Lowest level of a quantum-well structure with 450 meV barriers

In this cross-section the outer rectangles reach to infinity. The inner columns are 8, 3 and 5 nm wide, and the inner rows, from the top, 3, 6 and 3 nm high.

  1    2   [3]   4    5
  6   [7]  [8]  [9]  10
 11  [12] [13] [14] [15]
 16   17   18  [19]  20
 21   22   23   24   25

Brackets mark the well material, with V = 0 and effective mass m = 0.025. Elsewhere V = 450 meV and m = 0.067. Bound the lowest level E of −∇·c∇ + V in the plane, where c = (38.1/m) meV·nm², and its binding energy below the continuum of the quantum wells. Then bound the probabilities of some well-occupied rectangles.

Bounds, including those on the binding energy and probabilities, are rounded outwards (lower ones down, upper ones up). Gaps, binding energies and the probabilities' ranges come from the printed bounds.

In meV and nm, c = 1524 in the well and 568.7 outside. Motion along any one column or row costs at least that line's one-dimensional lowest level ε.

line | well widths | ε ≥
column 1, 6, 11, 16, 21 | no well | 450
column 2, 7, 12, 17, 22 | 9 nm | 69.4
column 3, 8, 13, 18, 23 | unbounded | 0
column 4, 9, 14, 19, 24 | 12 nm | 47.4
column 5, 10, 15, 20, 25 | 6 nm | 112.2
row 1, 2, 3, 4, 5 | 3 nm | 216.4
row 6, 7, 8, 9, 10 | 16 nm | 31.4
row 11, 12, 13, 14, 15 | unbounded | 0
row 16, 17, 18, 19, 20 | 5 nm | 136.2
row 21, 22, 23, 24, 25 | no well | 450

The outermost lines put the continuum's edge between 112.271 and 112.272. With ε as the potential along the other axis, and the smaller c throughout, the adiabatic bound is E ≥ 51.5 by columns and 41.0 by rows. Hard walls around a 16×9 nm rectangle give E ≤ 1524×337π²/20736 ≤ 244.5, too high to show binding.

Hersch's method gives each shared border its own number p, and adds p∫ψ² over that border to the energy on one side and −p∫ψ² on the other, which changes nothing in total. Each rectangle then separates into intervals with these Robin coefficients at their ends (c∂ψ/∂n + pψ = 0), and E is at least the lowest rectangle's level. The table gives each interval's two coefficients and its ground state, with rounded constants and coordinates measured within the rectangle, and adds up the exact levels, each rounded down.

rectangle | x ends: ground state | y ends: ground state | level ≥
1 | (open, −110): exp(0.193x) | (−440, open): exp(−0.774y) | 450 − 21.3 − 340.5 = 88.2
2 | (110, −220): cosh(0.387x + 0.55) | (−400, open): exp(−0.703y) | 450 − 85.4 − 281.4 = 83.2
3 | (220, 240): cos(0.306x − 0.44) | (−300, open): exp(−0.197y) | 142.3 − 59.1 = 83.2
4 | (−240, 230): cosh(0.422(5−x) + 1.9) | (−390, open): exp(−0.686y) | 450 − 101.5 − 267.5 = 81.0
5 | (−230, open): exp(−0.404x) | (−390, open): exp(−0.686y) | 450 − 93.1 − 267.5 = 89.4
6 | (open, −490): exp(0.862x) | (−30, 440): sin(0.335(3−y) + 0.41) | 450 − 422.3 + 63.9 = 91.6
7 | (490, −70): sin(0.105x + 0.32) | (−90, 400): cos(0.208y + 0.28) | 16.9 + 65.9 = 82.8
8 | (70, 40): cos(0.153x − 0.29) | (−90, 300): cos(0.173y + 0.33) | 35.8 + 45.8 = 81.6
9 | (−40, 250): cos(0.137x + 0.19) | (−110, 390): cos(0.190y + 0.36) | 28.6 + 54.8 = 83.4
10 | (−250, open): exp(−0.440x) | (−380, 390): sinh(0.668(3−y) + 2.2) | 450 − 110.0 − 253.7 = 86.3
11 | (open, −470): exp(0.827x) | (310, 30): sin(0.232y + 0.40) | 450 − 388.5 + 30.6 = 92.1
12 | (470, −70): sin(0.104x + 0.32) | (460, 90): cos(0.208y − 0.97) | 16.3 + 65.6 = 81.9
13 | (70, 0): cos(0.121(3−x)) | (370, 90): cos(0.197y − 0.89) | 22.2 + 59.0 = 81.2
14 | (0, 180): cos(0.140x) | (250, 110): cos(0.184y − 0.73) | 29.9 + 51.4 = 81.3
15 | (−180, open): exp(−0.118x) | (400, 380): cos(0.259y − 0.79) | −21.3 + 102.5 = 81.2
16 | (open, −340): exp(0.598x) | (420, −310): sinh(0.538y + 0.93) | 450 − 203.3 − 164.9 = 81.8
17 | (340, 0): cos(0.163(8−x)) | (450, −460): cosh(0.809y + 2.3) | 450 + 15.1 − 372.3 = 92.8
18 | (0, −230): cosh(0.459x) | (300, −370): cosh(0.653y + 1.1) | 450 − 120.0 − 242.8 = 87.2
19 | (230, 220): cos(0.229x − 0.58) | (500, −250): sin(0.0272y + 0.083) | 79.9 + 1.1 = 81.0
20 | (−220, open): exp(−0.387x) | (300, −400): cosh(0.706y + 0.97) | 450 − 85.2 − 283.8 = 81.0
21 | (open, −160): exp(0.281x) | (open, −420): exp(0.739y) | 450 − 45.1 − 310.3 = 94.6
22 | (160, −70): sinh(0.103x + 0.38) | (open, −450): exp(0.791y) | 450 − 6.1 − 356.2 = 87.7
23 | (70, −330): cosh(0.601x + 0.21) | (open, −300): exp(0.528y) | 450 − 205.8 − 158.3 = 85.9
24 | (330, 340): sin(0.393(5−x) + 0.58) | (open, −500): exp(0.879y) | 450 + 87.8 − 439.7 = 98.1
25 | (−340, open): exp(−0.598x) | (open, −300): exp(0.528y) | 450 − 203.3 − 158.3 = 88.4

Hence E ≥ 81.0, set by rectangles 4, 19 and 20. Subdividing tightens this. Each row below uses the optimal p on its grid for the lower bound, and Rayleigh–Ritz with piecewise biquadratic functions for the upper one. Those end in exponential tails.

parts per inner side | per open side | numbers p | lower | upper | gap/binding | time
1 | 1 | 40 | 82.15 | 92.32 | 38% | 10 ms
2 | 2 | 180 | 84.76 | 86.00 | 4.6% | 30 ms
4 | 4 | 760 | 85.31 | 85.65 | 1.3% | 90 ms
8 | 8 | 3120 | 85.519 | 85.608 | 0.33% | 0.5 s
16 | 17 | 13284 | 85.578 | 85.603 | 0.094% | 3.0 s

It binds by 26.668 to 26.694 meV (the table divides by the first), where the adiabatic bound allows 60.8 and the certificate 31.3.

Add a potential ±v where the ground state has probability P. As a trial state it gives E(±v) ≤ E ± vP, so with E ≤ 85.603, Hersch's lower bounds on E(+v) and E(−v) confine P.

place | v | E(+v) ≥ | E(−v) ≥ | proved range of P | best trial state
14 | 5 | 86.567 | 84.440 | 19.2% to 23.3% | 21.3%
12 | 5 | 86.483 | 84.498 | 17.6% to 22.1% | 19.9%
13 | 5 | 86.242 | 84.783 | 12.7% to 16.4% | 14.6%
15 | 5 | 86.047 | 84.928 | 8.8% to 13.5% | 11.2%
the barrier | 5 | 85.852 | 85.182 | 4.9% to 8.5% | 6.7%